Sturmian bounds for H₆⁵⁺ as a piece of the triangular lattice

Nuclei 1–6, each of charge 1, are fixed in the xy plane at (0,0), (2,0), (3,1), (4,0), (5,1) and (7,1), with x in units of 1.25 and y in units of 1.25√3. An electron in ℝ³, at distances r₁, …, r₆ from them, has H = −½Δ − 1/r₁ − … − 1/r₆ in atomic units. We enclose its ground energy E.

Bounds are rounded outwards (lower ones down, upper ones up), and the ratios Mv/v up for E's lower bound and down for its upper one. Gaps and percentages of −E come from the printed bounds.

The point group C₂h makes the sites within {1,6}, {2,5} and {3,4} equivalent. The table gives the distances Rᵢⱼ, the potential of the other charges Zⱼ, and ⟨H⟩ (rounded up) in each nucleus's own 1s orbital. Distances, overlaps and matrices are shown rounded, but used unrounded.
site | to 1 | to 2 | to 3 | to 4 | to 5 | to 6 | Σ Zⱼ/Rᵢⱼ | 1s energy
1 | 0 | 2.5 | 4.33 | 5 | 6.61 | 9.01 | 1.09 | −1.58
2 | 2.5 | 0 | 2.5 | 2.5 | 4.33 | 6.61 | 1.58 | −2.05
3 | 4.33 | 2.5 | 0 | 2.5 | 2.5 | 5 | 1.63 | −2.10
Site 3 gives E ≤ −2.10, and merging all 6 units of charge gives E ≥ −18.

In the inner product of −½Δ + k²/2, k/rᵢ = Σₙ Pᵢₙ/n, where Pᵢₙ projects on the n² Sturmians of shell n about site i (hydrogen orbitals, all with exponent k). So H ≥ −k²/2 exactly when K = Σ ZᵢPᵢₙ/n is at most k (Birman–Schwinger). Past shell N, replacing 1/n by 1/(N+1) raises K and gives a lower bound on E, while replacing it by 0 gives an upper bound. As Σₙ Pᵢₙ = 1, either leaves a finite matrix.

For N = 1, K ≤ 3 + ½Σ ZᵢPᵢ₁, and that sum's nonzero eigenvalues are those of Mᵢⱼ = S(Rᵢⱼ)Zⱼ, with the overlap S(R) = (1+kR)e^(−kR). For a positive v, the top one lies between the least and greatest (Mv)ᵢ/vᵢ (Collatz–Wielandt). At k = 3.55, S(2.5) = 0.0014 and the rest are under 0.0005. With v = 1 the greatest ratio is 1.005. So K ≤ 3 + 1.005/2 ≤ 3.55, and E ≥ −6.30125.
For the upper bound, K ≥ Σ ZᵢPᵢ₁. At k = 1.37, S(2.5) = 0.144, S(4.33) = 0.018, S(5) = 0.0083, S(6.61) = 0.0012 and the rest are under 0.0005. Here are M, with its columns summed over equivalent sites, and a v:
M | 1,6 | 2,5 | 3,4 | v | Mv/v
1 | 1.000 | 0.145 | 0.027 | 1 | 1.714
2 | 0.145 | 1.018 | 0.288 | 4 | 1.414
3 | 0.027 | 0.288 | 1.144 | 5 | 1.379
So K reaches 1.379 ≥ 1.37, and E ≤ −0.93845.

More shells, with k tuned, give these bounds in interval arithmetic. Only functions invariant under C₂h are needed, as the ground state is positive.
N | functions | tail 6/(N+1) | lower | upper | gap/(−E) | time
1 | 3 | 3 | −6.14 | −0.96 | 221% | 20 ms
2 | 12 | 2 | −3.62 | −1.37 | 96% | 10 ms
3 | 30 | 3/2 | −2.78 | −1.74 | 44% | 10 ms
4 | 60 | 6/5 | −2.53 | −1.97 | 24% | 20 ms
6 | 168 | 6/7 | −2.39 | −2.21 | 7.7% | 50 ms
8 | 360 | 2/3 | −2.359 | −2.315 | 1.9% | 0.1 s
12 | 1092 | 6/13 | −2.349 | −2.337 | 0.51% | 1.2 s
14 | 1680 | 2/5 | −2.3472 | −2.3400 | 0.31% | 2.8 s
From N = 8 to 14 the gap falls like N^−3.2. The upper bound passes site 3's −2.10 by N = 6. An uncertified Ritz calculation in 294 Gaussians gives −2.3446.

A cut only misprices the weight beyond it. Here, uncertified, are the N = 14 trial state's weights ⟨Pᵢₙ⟩ in percent, the Gaussians' ⟨1/rᵢ⟩ = −∂E/∂Zᵢ, and the same derivative of the N = 2 lower bound.
site | n=1 | 2 | 3 | 4 | 5 | 6 | 7 | 8 | n>8 | ⟨1/rᵢ⟩ | at N=2
1 | 0.2 | 0.8 | 3.9 | 11.3 | 20.0 | 23.5 | 19.2 | 10.1 | 11.0 | 0.232 | 0.887
2 | 11.5 | 17.2 | 26.4 | 25.5 | 11.4 | 3.2 | 1.5 | 0.9 | 2.4 | 0.511 | 1.20
3 | 24.3 | 28.7 | 26.9 | 14.1 | 2.5 | 1.2 | 0.7 | 0.5 | 1.1 | 0.690 | 1.35
So ⟨−½Δ⟩ ≈ −2.345 + 2×0.232 + 2×0.511 + 2×0.690 ≈ 0.52. Cutting only some sites from 8 shells to 2 drops the lower bound from −2.359 to −2.874 for {1,6} (22% of −E), −2.547 for {2,5} (8.0%) and −2.468 for {3,4} (4.7%).

Changing the charge of {2,5}, at N = 8:
charge | E
0.25 | [−1.660, −1.629]
0.5 | [−1.881, −1.850]
0.75 | [−2.111, −2.077]
1 | [−2.359, −2.315]
1.25 | [−2.642, −2.566]
1.5 | [−3.01, −2.84]
E is concave in it, with slope −2⟨1/r₂⟩. So the chords from 1 to 0.25 and 1.25 prove 0.43 ≤ ⟨1/r₂⟩ ≤ 0.654.